Which solvable potential comes closest to the attractive Hellmann potential?

In the continuum in three dimensions, H = −½∇² + V(r) in atomic units, with V(r) = −(1 + e^(−r))/r. With n radial nodes, bound the levels (n = 0, ℓ = 3), (n = 0, ℓ = 4), (n = 3, ℓ = 0) and (n = 0, ℓ = 6) by pointwise comparison with solvable potentials. Errors, in brackets, are relative to the binding energy.

Bounds are rounded outwards (lower ones down, upper ones up). Errors and the gap come from the printed numbers; errors marked "under" are worst cases, rounded up.

Let U be V plus the centrifugal term. If U − W ≥ c everywhere, min–max puts each level above c plus W's level, and U − W ≤ c puts it below. Each c is proved in interval arithmetic, for rounded parameters. Only some of the forms tried are listed. On each side the last is the best, leaving aside any that barely improves on a simpler one. Errors are measured from the middle of the node count's interval.

For n = 0, ℓ = 3, U = −(1 + e^(−r))/r + 6/r², and a validated node count gives −0.03125968 < E < −0.03125967.
- The Kratzer form, W = ½[s(s − 1)/r² − b/r], has the level ½[−b²/(2n + 2s)²]. With s = 3.87 and b = 1.89: W = 5.55345/r² − 0.945/r and U − W ≥ −0.001694, tightest at r ≈ 16. Adding ½[−(1.89/7.74)²] ≈ −0.029813 gives E ≥ −0.03151 (0.80%).
- The oscillator form, W = ½[s(s − 1)/r² + b²r²], has the level ½[b(4n + 2s + 1)]. With s = 4 and b = 0.0111: W = 6/r² + 0.000061605r² and U − W ≤ −0.07464, tightest at r ≈ 20. Adding ½[0.0111·9] ≈ 0.04995 gives E ≤ −0.0246 (21%).
- Coulomb, with s = 4 and b = 2: W = 6/r² − 1/r and U − W ≤ 0, tightest at r = ∞. Adding ½[−(2/8)²] ≈ −0.03125000 gives E ≤ −0.0312500 (0.031%).
- From above, the search found no gain from moving s away from 4 in the Coulomb form.
The gap is 0.83%. This is how far the two best curves lie from U:
r | 7.9 | 12 | 17 | 24 | 32
probability inside r | 2% | 15% | 48% | 85% | 98%
Kratzer, below | 0.001840 | 0.000211 | 0.000004 | 0.000178 | 0.000411
Coulomb, above | 0.000047 | 0.000001 | 2×10⁻⁹ | 2×10⁻¹² | under 10⁻¹²

For n = 0, ℓ = 4, U = −(1 + e^(−r))/r + 10/r², and a validated node count gives −0.020000146 < E < −0.020000145.
- Kratzer, with s = 4.91 and b = 1.94: W = 9.59905/r² − 0.97/r and U − W ≥ −0.0005612, tightest at r ≈ 27. Adding ½[−(1.94/9.82)²] ≈ −0.0195142 gives E ≥ −0.020076 (0.38%).
- Oscillator, with s = 5 and b = 0.00611: W = 10/r² + 0.00001866605r² and U − W ≤ −0.05013, tightest at r ≈ 30. Adding ½[0.00611·11] ≈ 0.03361 gives E ≤ −0.0165 (18%).
- Coulomb, with s = 5 and b = 2: W = 10/r² − 1/r and U − W ≤ 0, tightest at r = ∞. Adding ½[−(2/10)²] ≈ −0.020000000 gives E ≤ −0.02000000 (0.00073%).

For n = 3, ℓ = 0, U = −(1 + e^(−r))/r, and a validated node count gives −0.03715 < E < −0.03714.
- The Eckart form, W = ½[s(s − 1)α²/sinh²(αr) − bα coth(αr)], has the level ½[−b²/(2n + 2s)² − α²(n + s)²] if b > 2α(n + s)². With α = 0.069, s = 0.85 and b = 3.1: W = −0.00030351375/sinh²(0.069r) − 0.10695 coth(0.069r) and U − W ≥ 0.07091, tightest at r ≈ 17. Adding ½[−(3.1/7.7)² − 0.26565²] ≈ −0.11633 gives E ≥ −0.0455 (22%).
- Coulomb, with s = 1 and b = 2: W = −1/r and U − W ≤ 0, tightest at r = ∞. Adding ½[−(2/8)²] ≈ −0.03125 gives E ≤ −0.0312 (16%).

For n = 0, ℓ = 6, U = −(1 + e^(−r))/r + 21/r², and a validated node count gives −0.0102040817 < E < −0.0102040816.
- Kratzer, with s = 6.94 and b = 1.97: W = 20.6118/r² − 0.985/r and U − W ≥ −0.0001449, tightest at r ≈ 52. Adding ½[−(1.97/13.88)²] ≈ −0.0100722 gives E ≥ −0.010218 (0.14%).
- Oscillator, with s = 7 and b = 0.00242: W = 21/r² + 0.0000029282r² and U − W ≤ −0.02703, tightest at r ≈ 56. Adding ½[0.00242·15] ≈ 0.01815 gives E ≤ −0.0088 (14%).
- Coulomb, with s = 7 and b = 2: W = 21/r² − 1/r and U − W ≤ 0, tightest at r = ∞. Adding ½[−(2/14)²] ≈ −0.010204081633 gives E ≤ −0.01020408163 (under 7×10⁻⁷%).

By these comparisons, the step from (n = 3, ℓ = 0) up to (n = 0, ℓ = 3) is between −0.001 and 0.015, which leaves their order open.